The head of the 2 ← 0 band of ¹³³Cs¹⁰⁹Ag

For the ¹Σ⁺ state of ¹³³Cs¹⁰⁹Ag, let ρ = r/(3.336 Å) > 0 be the scaled bond length and z = 1 − 1/ρ. At rotational quantum number J, in cm⁻¹,

H_J = 0.02531(−d²/dρ² + J(J + 1)/ρ²) + V, V = 75500z² − 40000z³ − 78000z⁴ + 12000z⁵ + 1900000z⁶.

The constant B = 0.02531 belongs to the reduced mass 59.857 u. V was fitted to CCSD(T)/def2-TZVPP energies from 2.96 to 3.84 Å (rms error 0.3 cm⁻¹ about its unrounded minimum) and made to keep a single well outside that range; the rounded numbers define H_J.

Its eigenvalues are E(v, J), v = 0, 1, …. The R branch has lines R(J) = E(2, J + 1) − E(0, J). Find a J at which they stop rising and turn back, and prove it. All claims are about this model, not about experiment.

Bounds, including derived ones, are rounded outwards (lower ones down, upper ones up). Widths come from the rounded bounds, not all of which are printed.

An uncertified grid solution has rotational constants B₀ = 0.0252764 and B₂ = 0.0251418. With m = J + 1 the lines are then near 173.86 + 0.0504182m − 0.0001346m², highest at J ≈ 186.3. The centrifugal term −4Dm³, with D = 0.02531²/75500 = 8.48×10⁻⁹, moves this to 174.6, and the grid's own lines peak at J = 174. A proof needs opposite signs for

R(174) − R(173) = E(2, 175) − E(2, 174) − E(0, 174) + E(0, 173),
R(175) − R(174) = E(2, 176) − E(2, 175) − E(0, 175) + E(0, 174).

Upper bounds alone decide neither. Sharp lower bounds up to v = 2 need a rough one on v = 3. Sturm's theorem gives V ≥ 67000(z + 0.0006)² − 0.3 on z < 1. This Kratzer potential has the exact levels 67000·1.0006²·(1 − g/n²) − 0.3, with g = 67000/0.02531 = 2647175.03 and n = v + ½ + √(g + (J + ½)²). Hence E(3, 173) ≥ 1036.76 (n = 1639.738760), E(3, 174) ≥ 1045.33 (n = 1639.845098), E(3, 175) ≥ 1053.94 (n = 1639.952040) and E(3, 176) ≥ 1062.6 (n = 1640.059586).

At J = 175, the 3 functions ρ^(1717 + k) exp(−1695ρ), k = 0, 1, 2, have Ritz values θ = 814.1696, 899.1891, 983.8861, rounded up. The residuals (H − θᵢ)φᵢ of the Ritz vectors have the Gram matrix

G ≈ [0.2553, −0.01924, −0.1065; −0.01924, 1.025, −0.1469; −0.1065, −0.1469, 2.541].

The distances to 1053.94 are d = 239.8, 154.8, 70.05. Lehmann's lower bounds are the eigenvalues of the matrix form of Temple's formula,

θᵢδᵢⱼ − Gᵢⱼ/√(dᵢdⱼ) ≈ [814.1685, 0.0001, 0.0008; 0.0001, 899.1824, 0.0014; 0.0008, 0.0014, 983.8498],

namely E(0, 175) ≥ 814.1685, E(1, 175) ≥ 899.1823 and E(2, 175) ≥ 983.8498.

The table's first two rows take their upper bounds from ρ^1717 to ρ^1719, times exp(−1695ρ), and each later row adds one power at either end. Widths of enclosures are relative to 2B = 0.05062, the spacing of lines near the band's origin. Bounds that are not printed are kept to 8 decimals. Lehmann's times leave out optimizing the Kratzer potential and the exponents.

lower bounds | width of E(0, 175) | width of E(2, 175) | R(174) − R(173) | R(175) − R(174) | time
Kratzer | 4850% | 20800% | [−13, 13] | [−13, 13] | 200 ms
Lehmann, 3 functions | 2.2% | 72% | [−0.043, 0.039] | [−0.038, 0.038] | 30 ms
Lehmann, 5 functions | 0.00020% | 70% | [−0.036, 0.036] | [−0.036, 0.036] | 30 ms
Lehmann, 7 functions | 2.0×10⁻⁵% | 0.012% | [0.000196, 0.000209] | [−0.000110, −0.000098] | 30 ms
Lehmann, 9 functions | 2.0×10⁻⁵% | 0.00041% | [0.00020215, 0.00020257] | [−0.00010458, −0.00010412] | 40 ms

Both signs are first decided with 7 functions. The last row gives

J | E(0, J) | E(2, J + 1) | R(J)
173 | [796.88401464, 796.88401465] | [975.25695510, 975.25695529] | [178.37294045, 178.37294065]
174 | [805.50256298, 805.50256299] | [983.87570579, 983.87570600] | [178.37314280, 178.37314302]
175 | [814.16859805, 814.16859806] | [992.54163650, 992.54163673] | [178.37303844, 178.37303868]

So the R branch of ¹³³Cs¹⁰⁹Ag turns back at J = 174, about 4.51 cm⁻¹ above the band's origin. The rigid estimate 186.3 is 12 lines too late, and the corrected one, 174.6, is 1 line too late.

Gaps and ratios use the printed bounds unless stated. Intermediate decimals and uncertified values are each rounded from full precision, but the formula for the lines and both estimates of J use the printed constants.